Checking a proposed bound for the Majorana–Hubbard model on a tree of eight sites

The γᵢ are Hermitian, with γᵢγⱼ + γⱼγᵢ = 2δᵢⱼ, and act on 16 states, of both fermion parities. A string is a Hermitian product such as iγ₁γ₂, and squares to 1. A bound on the lowest eigenvalue E₀ is claimed by adding the numbered lines. Is the proof sound, and is the claim true?
  (a) H = iγ₁γ₂ + iγ₂γ₃ + iγ₃γ₄ + iγ₃γ₅ + iγ₅γ₆ + iγ₅γ₇ + iγ₇γ₈ + 3γ₂γ₃γ₅γ₆
    (1) iγ₂γ₃ ≥ −1
    (2) iγ₁γ₂ + iγ₃γ₄ + 3γ₂γ₃γ₅γ₆ ≥ −√11, as these anticommute
    (3) iγ₃γ₅ + iγ₅γ₆ + iγ₅γ₇ ≥ −√3, as these anticommute
    (4) iγ₇γ₈ ≥ −1
    Claim: E₀ ≥ −2 − √3 − √11
  (b) H = 3iγ₁γ₂ + 3iγ₂γ₃ + 2iγ₃γ₄ + 3iγ₃γ₅ + 2iγ₅γ₆ + 3iγ₅γ₇ + 3iγ₇γ₈ − 2γ₂γ₃γ₅γ₇ + γ₃γ₄γ₅γ₆
    (1) 3iγ₂γ₃ + 3iγ₅γ₇ − 2γ₂γ₃γ₅γ₇ ≥ −4, as the strings commute, and their product keeps the three terms from all being negative
    (2) 3iγ₁γ₂ ≥ −3
    (3) iγ₃γ₄ ≥ −1
    (4) 3iγ₃γ₅ + 2iγ₅γ₆ ≥ −√13, as these anticommute
    (5) γ₃γ₄γ₅γ₆ ≥ −1
    (6) 3iγ₇γ₈ ≥ −3
    Claim: E₀ ≥ −12 − √13

Proved bounds are rounded outwards (lower ones down, upper ones up). Percentages come from the rounded numbers as printed.

(a) Line by line:
(1) (iγ₂γ₃)² = 1, so the minimum is −1.
(2) iγ₁γ₂ and iγ₃γ₄ commute, and leave the cross term 2(iγ₁γ₂)(iγ₃γ₄) = −2γ₁γ₂γ₃γ₄. The square is 11 − 2γ₁γ₂γ₃γ₄, so the minimum is −√13, not −√11.
(3) (iγ₃γ₅ + iγ₅γ₆ + iγ₅γ₇)² = 3, so the minimum is −√3.
(4) (iγ₇γ₈)² = 1, so the minimum is −1.
The left sides add up to H. With line (2) corrected, the argument proves only E₀ ≥ −1 − √13 − √3 − 1 = −2 − √3 − √13 ≥ −7.3377, against the claimed −2 − √3 − √11 ≈ −7.0487.

For an upper bound, start from the state with iγ₁γ₂ = iγ₃γ₄ = iγ₅γ₆ = iγ₇γ₈ = −1. With c = cos θ and s = sin θ, U = exp(iθG/2) has U†PU = cP + i·sPG if P anticommutes with G. Apply U in turn for
  G = iγ₂γ₄, c₁ = 3/5, s₁ = 4/5
  G = iγ₃γ₆, c₂ = 12/13, s₂ = 5/13
  G = iγ₅γ₈, c₃ = 40/41, s₃ = 9/41
  G = γ₁γ₃γ₅γ₆, c₄ = 40/41, s₄ = −9/41
Only products of the fixed strings have nonzero means in the starting state, so ⟨iγ₁γ₂⟩ = −c₁c₄ − s₁c₃s₄ = −696/1681, ⟨iγ₂γ₃⟩ = −s₁c₂c₄ + c₁c₂c₃s₄ = −18336/21853, ⟨iγ₃γ₄⟩ = −c₁c₂c₄ − s₁c₂c₃s₄ = −8352/21853, ⟨iγ₃γ₅⟩ = −s₂c₃ = −200/533, ⟨iγ₅γ₆⟩ = −c₂c₃ = −480/533, ⟨iγ₅γ₇⟩ = −s₃c₄ = −360/1681, ⟨iγ₇γ₈⟩ = −c₃ = −40/41, ⟨γ₂γ₃γ₅γ₆⟩ = −s₁c₃c₄ + c₁s₄ = −7507/8405. This gives ⟨H⟩ = −696/1681 − 18336/21853 − 8352/21853 − 200/533 − 480/533 − 360/1681 − 40/41 + 3·(−7507/8405) ≤ −6.7803. That does not contradict the claim.

On any set of mutually anticommuting strings P, Σ⟨P⟩² ≤ 1, because the operator Σ⟨P⟩P has the mean Σ⟨P⟩² and squares to that same number. These inequalities can be added with weights. The weighted sets
  1 × {iγ₂γ₃, iγ₃γ₄, iγ₃γ₅}
  2 × {iγ₁γ₂, γ₂γ₃γ₅γ₆}
  1 × {iγ₃γ₄, γ₂γ₃γ₅γ₆}
  1 × {iγ₃γ₅, iγ₅γ₆, iγ₅γ₇}
  1 × {iγ₅γ₇, iγ₇γ₈}
add up to 2⟨iγ₁γ₂⟩² + ⟨iγ₂γ₃⟩² + 2⟨iγ₃γ₄⟩² + 2⟨iγ₃γ₅⟩² + ⟨iγ₅γ₆⟩² + 2⟨iγ₅γ₇⟩² + ⟨iγ₇γ₈⟩² + 3⟨γ₂γ₃γ₅γ₆⟩² ≤ 6. By Cauchy–Schwarz, with each squared coupling divided by its coefficient in that sum,
  ⟨H⟩² ≤ 6·(1/2 + 1 + 1/2 + 1/2 + 1 + 1/2 + 1 + 9/3) = 48,
so E₀ ≥ −4√3 ≥ −6.9283. The claim is true, though its proof was not sound.

Hence −6.9283 ≤ E₀ ≤ −6.7803, a gap of 2.2% of the trial energy's depth below the spectrum's mean (at 0). Numerically (uncertified) E₀ ≈ −6.7914, so the lower bound has 93% of the slack.

(b) Line by line:
(1) (iγ₂γ₃)(iγ₅γ₇) = −γ₂γ₃γ₅γ₇, so when the first two terms are negative the third is positive. The cheapest term to give up leaves −4.
(2) (3iγ₁γ₂)² = 9, so the minimum is −3.
(3) (iγ₃γ₄)² = 1, so the minimum is −1.
(4) (3iγ₃γ₅ + 2iγ₅γ₆)² = 13, so the minimum is −√13.
(5) (γ₃γ₄γ₅γ₆)² = 1, so the minimum is −1.
(6) (3iγ₇γ₈)² = 9, so the minimum is −3.
The left sides add up to H − (iγ₃γ₄), not to H. With the missing term bounded by its size, the argument proves only E₀ ≥ −4 − 3 − 1 − √13 − 1 − 3 − 1 = −13 − √13 ≥ −16.6056, against the claimed −12 − √13 ≈ −15.6056.

For an upper bound, start from the state with iγ₁γ₂ = iγ₃γ₅ = iγ₇γ₈ = −1, iγ₄γ₆ = 1. Apply U in turn for
  G = iγ₃γ₆, c₁ = 3/5, s₁ = −4/5
  G = iγ₅γ₈, c₂ = 12/13, s₂ = 5/13
  G = γ₂γ₄γ₅γ₆, c₃ = 24/25, s₃ = 7/25
Then ⟨iγ₁γ₂⟩ = −c₃ = −24/25, ⟨iγ₂γ₃⟩ = −c₂s₃ = −84/325, ⟨iγ₃γ₄⟩ = s₁c₃ = −96/125, ⟨iγ₃γ₅⟩ = −c₁c₂c₃ = −864/1625, ⟨iγ₅γ₆⟩ = s₁c₂ = −48/65, ⟨iγ₅γ₇⟩ = −s₂c₃ = −24/65, ⟨iγ₇γ₈⟩ = −c₂ = −12/13, ⟨γ₂γ₃γ₅γ₇⟩ = 0, ⟨γ₃γ₄γ₅γ₆⟩ = −c₂c₃ = −288/325. This gives ⟨H⟩ = 3·(−24/25) + 3·(−84/325) + 2·(−96/125) + 3·(−864/1625) + 2·(−48/65) + 3·(−24/65) + 3·(−12/13) − 288/325 ≤ −13.0264. That does not contradict the claim.

The weighted sets
  4 × {iγ₁γ₂, iγ₂γ₃}
  5 × {iγ₂γ₃, iγ₃γ₄, iγ₃γ₅}
  5 × {iγ₃γ₅, iγ₅γ₆, iγ₅γ₇}
  2 × {iγ₅γ₇, γ₃γ₄γ₅γ₆}
  2 × {iγ₁γ₂, γ₂γ₃γ₅γ₇}
  2 × {iγ₅γ₇, iγ₇γ₈}
  4 × {iγ₇γ₈, γ₂γ₃γ₅γ₇}
add up to 6⟨iγ₁γ₂⟩² + 9⟨iγ₂γ₃⟩² + 5⟨iγ₃γ₄⟩² + 10⟨iγ₃γ₅⟩² + 5⟨iγ₅γ₆⟩² + 9⟨iγ₅γ₇⟩² + 6⟨iγ₇γ₈⟩² + 6⟨γ₂γ₃γ₅γ₇⟩² + 2⟨γ₃γ₄γ₅γ₆⟩² ≤ 24. By Cauchy–Schwarz,
  ⟨H⟩² ≤ 24·(9/6 + 9/9 + 4/5 + 9/10 + 4/5 + 9/9 + 9/6 + 4/6 + 1/2) = 208,
so E₀ ≥ −4√13 ≥ −14.4223. The claim is true, though its proof was not sound.

Hence −14.4223 ≤ E₀ ≤ −13.0264, a gap of 11% of the trial energy's depth below the spectrum's mean (at 0). Numerically E₀ ≈ −13.0943, so the lower bound has 95% of the slack.